A massless particle in a soft-core van der Waals well: local-energy bounds for a nonlocal operator

In the continuum in three dimensions (ħ = c = 1), H = |p| + V(r), where |p| = √(−∇²) and V = −15/(1 + r⁶). Bound the lowest level E for ℓ = 0, ℓ = 1 and ℓ = 3. Gaps are relative to the binding energy.

Bounds are rounded outwards (lower ones down, upper ones up). Gaps come from the printed numbers.

Dividing out r^ℓ turns each sector into the radial problem in D = 3 + 2ℓ dimensions. The kernel of |p| is negative off the diagonal, so Barta's inequality survives: E ≥ inf L, with L = V + (|p|ψ)/ψ, for any positive ψ. Take ψ = z^h Q(z), with z = a²/(a² + r²), h = (D + 1)/2 and a polynomial Q. Since z^h is the Poisson kernel, |p| acts on it by a derivative in a, and further derivatives give |p|z^(h+j) = z^h Tⱼ(z)/a, with T₀ = 2hz − 1 and Tⱼ₊₁ = Tⱼ + [Tⱼ/2 − (1 − z)(hTⱼ + zTⱼ′)]/(h + j). For each number of terms, a is chosen anew and linear programs choose Q, which is rounded to integers, and interval arithmetic proves each infimum. The tables show L at a few radii, the Ritz upper bound from the same functions, and the gap between the two bounds.

For ℓ = 0, D = 3, and the recursion starts with T₀ = −1 + 4z, T₁ = −1/4 − 2z + 6z², T₂ = −1/8 − z/2 − 3z² + 8z³ and T₃ = −5/64 − z/4 − 3z²/4 − 4z³ + 10z⁴.
- a = 0.8 and Q = 1 give L = V + (−5 + 20z)/4 ≥ −12.46, tightest at r ≈ 0.54. This ψ has ⟨|p|⟩ = 15/8 and ⟨V⟩ ≈ −12.0598.
- a = 0.6 and Q = 5 − 3z give L = V + (−85 + 520z − 360z²)/(12Q) ≥ −12.35, tightest at r ≈ 0.56.
- a = 1.5 and Q = 6 − 21z + 19z² give L = V + (−25 + 452z − 1464z² + 1216z³)/(12Q) ≥ −12.06, tightest at r ≈ 0.56.
- a = 1.2 and Q = 29 − 139z + 212z² − 94z³ give L = V + (−2145 + 49840z − 223920z² + 331520z³ − 150400z⁴)/(192Q) ≥ −11.89, tightest at r ≈ 1.2.
- a = 1 and Q = 1 + 274z − 1777z² + 4100z³ − 3841z⁴ + 1273z⁵ give L ≥ −11.709, tightest at r ≈ 0.28 and 0.62.
terms | L(0.1) | L(0.25) | L(0.5) | L(1.2) | L(2.5) | lower | upper | gap | lower bound's time
1 | −11.33 | −11.69 | −12.42 | −3.47 | −0.85 | −12.46 | −10.184 | 20% | 10 ms
2 | −11.79 | −11.70 | −12.28 | −3.68 | −1.06 | −12.35 | −11.250 | 9.5% | 0.2 s
3 | −11.31 | −11.51 | −12.01 | −9.56 | 0.63 | −12.06 | −11.320 | 6.4% | 0.3 s
4 | −11.78 | −11.71 | −11.84 | −11.85 | 0.65 | −11.89 | −11.568 | 2.8% | 0.3 s
6 | −11.524 | −11.703 | −11.668 | −10.53 | 0.11 | −11.709 | −11.6187 | 0.78% | 0.5 s
With up to eight terms Ritz reaches −11.6237, which leaves a gap of 0.74% of the binding energy, itself about 11.6.

For ℓ = 1, D = 5, and the recursion starts with T₀ = −1 + 6z, T₁ = −1/6 − 2z + 8z², T₂ = −1/16 − 3z/8 − 3z² + 10z³ and T₃ = −1/32 − 3z/20 − 3z²/5 − 4z³ + 12z⁴.
- a = 0.8 and Q = 1 give L = V + (−5 + 30z)/4 ≥ −10.79, tightest at r ≈ 0.59. This ψ has ⟨|p|⟩ = 25/8 and ⟨V⟩ ≈ −11.7948.
- a = 1.5 and Q = 6 − 20z + 17z² give L = V + (−179 + 3342z − 10128z² + 8160z³)/(72Q) ≥ −10.33, tightest at r ≈ 0.57.
- a = 1.2 and Q = 66 − 299z + 434z² − 189z³ give L = V + (−17945 + 412608z − 1718688z² + 2446080z³ − 1088640z⁴)/(576Q) ≥ −10.18, tightest at r ≈ 0 and 0.59.
- a = 1 and Q = 1 + 305z − 1938z² + 4398z³ − 4121z⁴ + 1378z⁵ give L ≥ −10.007, tightest at r ≈ 0.63 and 1.0.
- With two terms the search removed under 15% of the error, so no bound is listed.
terms | L(0.1) | L(0.3) | L(0.6) | L(1.5) | L(3) | lower | upper | gap | lower bound's time
1 | −8.87 | −9.66 | −10.78 | −0.80 | −0.77 | −10.79 | −8.669 | 21% | 9 ms
3 | −9.51 | −9.82 | −10.31 | −2.32 | 0.75 | −10.33 | −9.323 | 10% | 0.3 s
4 | −10.12 | −9.98 | −10.17 | −0.61 | 0.64 | −10.18 | −9.857 | 3.3% | 0.4 s
6 | −9.418 | −9.978 | −10.002 | −0.193 | −0.020 | −10.007 | −9.9068 | 1.0% | 0.9 s
With up to eight terms Ritz reaches −9.9129, which leaves a gap of 0.95% of the binding energy, itself about 9.91.

For ℓ = 3, D = 9, and the recursion starts with T₀ = −1 + 10z, T₁ = −1/10 − 2z + 12z², T₂ = −1/40 − z/4 − 3z² + 14z³ and T₃ = −1/112 − z/14 − 3z²/7 − 4z³ + 16z⁴.
- a = 0.8 and Q = 1 give L = V + (−5 + 50z)/4 ≥ −7.67, tightest at r ≈ 0.65. This ψ has ⟨|p|⟩ = 45/8 and ⟨V⟩ ≈ −11.646.
- a = 1.2 and Q = 8 − 31z + 31z² give L = V + (−227 + 5370z − 18600z² + 17360z³)/(48Q) ≥ −7.22, tightest at r ≈ 0.67.
- a = 1.2 and Q = 19 − 84z + 119z² − 51z³ give L = V + (−7347 + 185860z − 752160z² + 1047200z³ − 456960z⁴)/(672Q) ≥ −7.13, tightest at r ≈ 0.62.
- a = 0.8 and Q = 189 − 1665z + 5545z² − 8504z³ + 6153z⁴ − 1710z⁵ give L ≥ −6.912, tightest at r ≈ 0.67 and 1.1.
- With two terms the search removed under 15% of the error, so no bound is listed.
terms | L(0.12) | L(0.4) | L(0.8) | L(1.5) | L(4) | lower | upper | gap | lower bound's time
1 | −4.03 | −6.19 | −6.88 | 0.31 | −0.77 | −7.67 | −6.021 | 24% | 9 ms
3 | −4.97 | −6.16 | −6.87 | 1.05 | 0.36 | −7.22 | −6.686 | 7.8% | 0.2 s
4 | −6.73 | −6.80 | −6.72 | 1.37 | 0.39 | −7.13 | −6.776 | 5.2% | 0.3 s
6 | −6.173 | −6.878 | −6.785 | 1.437 | 0.139 | −6.912 | −6.8185 | 1.4% | 1.3 s
With up to eight terms Ritz reaches −6.8225, which leaves a gap of 1.3% of the binding energy, itself about 6.83.

The step from ℓ = 0 to ℓ = 1 is between 1.61 and 1.80.